Handy–Bessis bounds for the potential 5/r⁶ + r² (two dimensions, ℓ = 0)

A particle in two dimensions has H = ½p² + V(r), with V = 5/r⁶ + r² and ħ = m = 1. Its angular momentum is ℓ = 0. Bound the lowest level of this sector, E₀.

Bounds, including derived ones, are rounded outwards (lower ones down, upper ones up). Widths come from the printed numbers.

The reduced radial function u obeys −0.5u″ + Uu = Eu, with U = 5r⁻⁶ − 0.125r⁻² + r², and vanishes at the origin faster than any power. The lowest state has no node, so μₜ = ∫rᵗu dr are the moments of a positive measure. For a test function h, (H − E)h = R with
  R = −0.5h″ + (r² − 0.125r⁻² + 5r⁻⁶ − E)h.
At E = E₀, ∫Ru dr = 0. Taking h = rᵗ for any integer t gives
  μₜ₊₂ − Eμₜ − 0.125(2t − 1)²μₜ₋₂ + 5μₜ₋₆ = 0
With μ₀ = 1, in terms of E, μ₁, μ₋₁, μ₂, μ₋₂, μ₃, μ₋₃ and μ₋₄,
  μ₋₆ = 0.2E − 0.2μ₂ + 0.025μ₋₂
  μ₋₇ = −0.2μ₁ + 0.2Eμ₋₁ + 0.225μ₋₃
  μ₋₅ = 0.2Eμ₁ + 0.025μ₋₁ − 0.2μ₃
  μ₋₈ = −0.2 + 0.2Eμ₋₂ + 0.625μ₋₄

Their Hankel matrix must be positive, also when weighted by r. Where that fails, some h has R > 0, which the integral above forbids at E₀. At E = 3.8,
  h = r³ − 7r² + 16r − 12.6 + 3.3r⁻¹
  h″ = 6r − 14 + 6.6r⁻³
  R = r⁵ − 7r⁴ + 12.2r³ + 14r² − 60.625r + 55.755 − 14.54r⁻¹ + 1.575r⁻² + 1.2875r⁻³ − 35r⁻⁴ + 80r⁻⁵ − 63r⁻⁶ + 16.5r⁻⁷
R is positive for r > 0, with minimum 0.091 at r ≈ 1.48. As h > 0 too, the local energy E + R/h exceeds E, and E₀ > 3.8 (Barta).
At E = 5,
  h = r⁴ − 11.3r³ + 49.4r² − 104r + 108.79 − 55.2r⁻¹ + 11r⁻²
  h″ = 12r² − 67.8r + 98.8 − 110.4r⁻³ + 66r⁻⁴
  R = r⁶ − 11.3r⁵ + 44.4r⁴ − 47.5r³ − 144.335r² + 500.1125r − 588.525 + 289r⁻¹ − 63.59875r⁻² + 5.6r⁻³ + 212.625r⁻⁴ − 520r⁻⁵ + 543.95r⁻⁶ − 276r⁻⁷ + 55r⁻⁸
R is positive for r > 0, with minimum 0.0029 at r ≈ 2.17. Here h changes sign at r ≈ 0.813 and 2.82. Kept only where h < 0, so that hR < 0, the test function is a trial state of energy below E, so E₀ < 5.
The table has the best bounds found as more moments are used, each with an exactly checked h. Diagonalization guides the search for E. The interval's width is relative to the first excitation energy in this sector, E₁ − E₀ ≈ 3.43.

moments | matrix size | E₀ | width | seconds
r⁻⁵ to r³ | 5 | ≥ 2.5 | — | 0.02
r⁻⁶ to r⁴ | 6 | ≥ 2.5 | — | 0.03
r⁻⁷ to r⁵ | 7 | ≥ 4.0 | — | 0.03
r⁻⁸ to r⁶ | 8 | [4.0, 4.95] | 0.28 | 0.04
r⁻⁹ to r⁷ | 9 | [4.50, 4.94] | 0.13 | 0.05
r⁻¹¹ to r⁹ | 11 | [4.581, 4.622] | 0.012 | 0.07
r⁻¹³ to r¹¹ | 13 | [4.6044, 4.6077] | 9.6×10⁻⁴ | 0.1
r⁻¹⁵ to r¹³ | 15 | [4.60678, 4.60717] | 1.1×10⁻⁴ | 0.2
r⁻¹⁷ to r¹⁵ | 17 | [4.606942, 4.606972] | 8.7×10⁻⁶ | 0.2
r⁻²¹ to r¹⁹ | 21 | [4.60694802, 4.60694826] | 7.0×10⁻⁸ | 0.5

With moments from r⁻¹¹ to r⁹: without the matrix weighted by r, only E₀ ≥ 3.6 is found.

Let E* be the lowest level for ℓ = 1. With test functions h,
  R = −0.5h″ + (r² + 0.375r⁻² + 5r⁻⁶ − E)h
  μₜ₊₂ − Eμₜ − 0.125(2t + 1)(2t − 3)μₜ₋₂ + 5μₜ₋₆ = 0
  μ₋₆ = 0.2E − 0.2μ₂ − 0.075μ₋₂
  μ₋₇ = −0.2μ₁ + 0.2Eμ₋₁ + 0.125μ₋₃
  μ₋₅ = 0.2Eμ₁ − 0.075μ₋₁ − 0.2μ₃
At E = 4,
  h = r³ − 7r² + 16r − 12.6 + 3.3r⁻¹
  h″ = 6r − 14 + 6.6r⁻³
  R = r⁵ − 7r⁴ + 12r³ + 15.4r² − 63.325r + 54.775 − 7.2r⁻¹ − 4.725r⁻² + 2.9375r⁻³ − 35r⁻⁴ + 80r⁻⁵ − 63r⁻⁶ + 16.5r⁻⁷
R is positive for r > 0, with minimum 0.12 at r ≈ 1.51. Also h > 0, so E* > 4.
At E = 5.3,
  h = r⁴ − 11.6r³ + 52r² − 112.3r + 120.76 − 63.1r⁻¹ + 13r⁻²
  h″ = 12r² − 69.6r + 104 − 126.2r⁻³ + 78r⁻⁴
  R = r⁶ − 11.6r⁵ + 46.7r⁴ − 50.82r³ − 160.465r² + 562.54r − 659.528 + 292.3175r⁻¹ − 18.615r⁻² − 18.5625r⁻³ + 225.875r⁻⁴ − 561.5r⁻⁵ + 603.8r⁻⁶ − 315.5r⁻⁷ + 65r⁻⁸
R is positive for r > 0, with minimum 0.020 at r ≈ 2.21. Here h changes sign at r ≈ 0.869 and 2.88, so E* < 5.3.
Moments from r⁻²¹ to r¹⁹ put E* in [4.80999481, 4.80999507], and E* − E₀ in [0.20304655, 0.20304705].